Completing the square for H₈⁷⁺ as a twisted square prism

Nuclei 1–4 (charge 1) are at height z = 0.24, 0.42 from the z axis, at azimuths 45/4°, 405/4°, 765/4° and 1125/4°; nuclei 5–8 (charge 1) are at height z = −0.24, 0.42 from the z axis, at azimuths −45/4°, 315/4°, 675/4° and 1035/4°. They are held fixed. An electron in ℝ³, at distances r₁, …, r₈ from them, has H = −½Δ − 1/r₁ − … − 1/r₈ in atomic units. We bound its ground energy E from below by an inequality that holds point by point.

Bounds are rounded outwards (lower ones down, upper ones up), and the proved floor on W also leaves a small margin. Gaps, and the percentages of them closed, come from the printed numbers.

For any real vector field F, ‖∇ψ + Fψ‖² ≥ 0 shows that E is at least the infimum of W = V + ½div F − ½|F|², V being H's potential. With unit vectors uᵢ pointing away from the nuclei, div uᵢ = 2/rᵢ. So F = u₁ + u₂ + u₃ + u₄ + u₅ + u₆ + u₇ + u₈ cancels V exactly, but reaches |F| = 8 far away and proves only E ≥ −32.

The point group D₄ makes all 8 sites equivalent. The distances are
site | to 1 | to 2 | to 3 | to 4 | to 5 | to 6 | to 7 | to 8
1 | 0 | 0.594 | 0.84 | 0.594 | 0.507 | 0.669 | 0.953 | 0.847

Keep those cusps but let F = Σ fᵢuᵢ weaken with tᵢ = rᵢ/(rᵢ + 0.6). Then V + ½div F = Σ [(fᵢ − Zᵢ)/rᵢ + ½uᵢ·∇fᵢ], Zᵢ being the charges. Tuning the coefficients, and then searching among round ones nearby, gives
f₁ = 1 − 1.4t₁ − 2.8t₁² + t₁t₂ + 1.1t₁t₄ + 0.8t₁t₅ + 0.5t₁t₆ − 0.3t₁t₇ + 0.6t₁t₈,
and the others by symmetry. Far away every t is 1, so Σ fᵢ = 8×0.5 = 4 and W = −8. At some nearer points, in floating point, with W from the two rounded columns before it:
point | all tᵢ | all fᵢ | V + ½div F | ½F² | W
centroid | 0.45 0.45 0.45 0.45 0.45 0.45 0.45 0.45 | 0.55 0.55 0.55 0.55 0.55 0.55 0.55 0.55 | −11.178 | 0.000 | −11.178
midway 1–5 | 0.30 0.53 0.59 0.49 0.30 0.49 0.59 0.53 | 0.84 0.32 0.39 0.48 0.84 0.48 0.39 0.32 | −9.167 | 1.561 | −10.728
midway 1–2 | 0.33 0.33 0.53 0.53 0.51 0.46 0.56 0.59 | 0.80 0.78 0.41 0.45 0.40 0.55 0.40 0.33 | −9.241 | 1.601 | −10.842
midway 1–6 | 0.36 0.42 0.56 0.55 0.42 0.36 0.55 0.56 | 0.75 0.58 0.35 0.42 0.58 0.75 0.42 0.35 | −9.677 | 1.292 | −10.969
midway 1–3 | 0.41 0.41 0.41 0.41 0.52 0.52 0.52 0.52 | 0.64 0.64 0.64 0.64 0.43 0.43 0.43 0.43 | −10.197 | 0.847 | −11.044
At a nucleus W stays finite, but can depend on the direction of approach: −9.54 ± 0.94 at 1. The lowest value that a search finds is −11.189, at the distances 0.87, 0.39, 0.68, 1.0, 0.91, 0.40, 0.46, 0.94 from the nuclei. Points prove nothing between them, so interval arithmetic covers space, up to symmetry, with about 70000 boxes, and proves W ≥ −11.2 in all of them and beyond. Hence E ≥ −11.2.

W is concave in the coefficients, so tuning them is a convex problem. The proved floors below come from unrounded coefficients, tuned with a penalty on their size and a margin far away to spare boxes; the last column is the optimum without those, on sample points and uncertified. If ten million boxes give no proof, the penalty is raised, and the table counts only the last try. Gaps are measured from the top of −10.8277 ≤ E ≤ −10.8263, which 16 Sturmian shells give in 3.0 s.
terms in fᵢ | coefficients | E ≥ | gap/(−E) | boxes | time | optimum
tᵢ | 1 | −14.8 | 37% | 1000 | 0.1 s | −14.7
up to tᵢ² | 2 | −13.7 | 27% | 4000 | 0.2 s | −13.5
up to tᵢ⁴ | 4 | −12 | 11% | 30000 | 0.3 s | −11.9
up to tᵢ², tᵢtⱼ | 9 | −11.15 | 3.0% | 200000 | 2.4 s | −11.11
up to tᵢ³, tᵢtⱼ | 10 | −10.893 | 0.62% | 6000000 | 39 s | −10.891
up to tᵢ⁴, tᵢtⱼ, tᵢ²tⱼ, tᵢtⱼ² | 25 | −10.845 | 0.17% | 8000000 | 54 s | −10.838

From the optimum −13.5, two more powers of tᵢ close 60% of the gap, and the products tᵢtⱼ instead close 89%. Leaving out one product and its symmetric partners widens the fourth row's optimal gap by under a fifth for t₁t₂ (0.594 apart), t₁t₃ (0.84 apart), t₁t₅ (0.507 apart), t₁t₆ (0.669 apart), t₁t₇ (0.953 apart) or t₁t₈ (0.847 apart).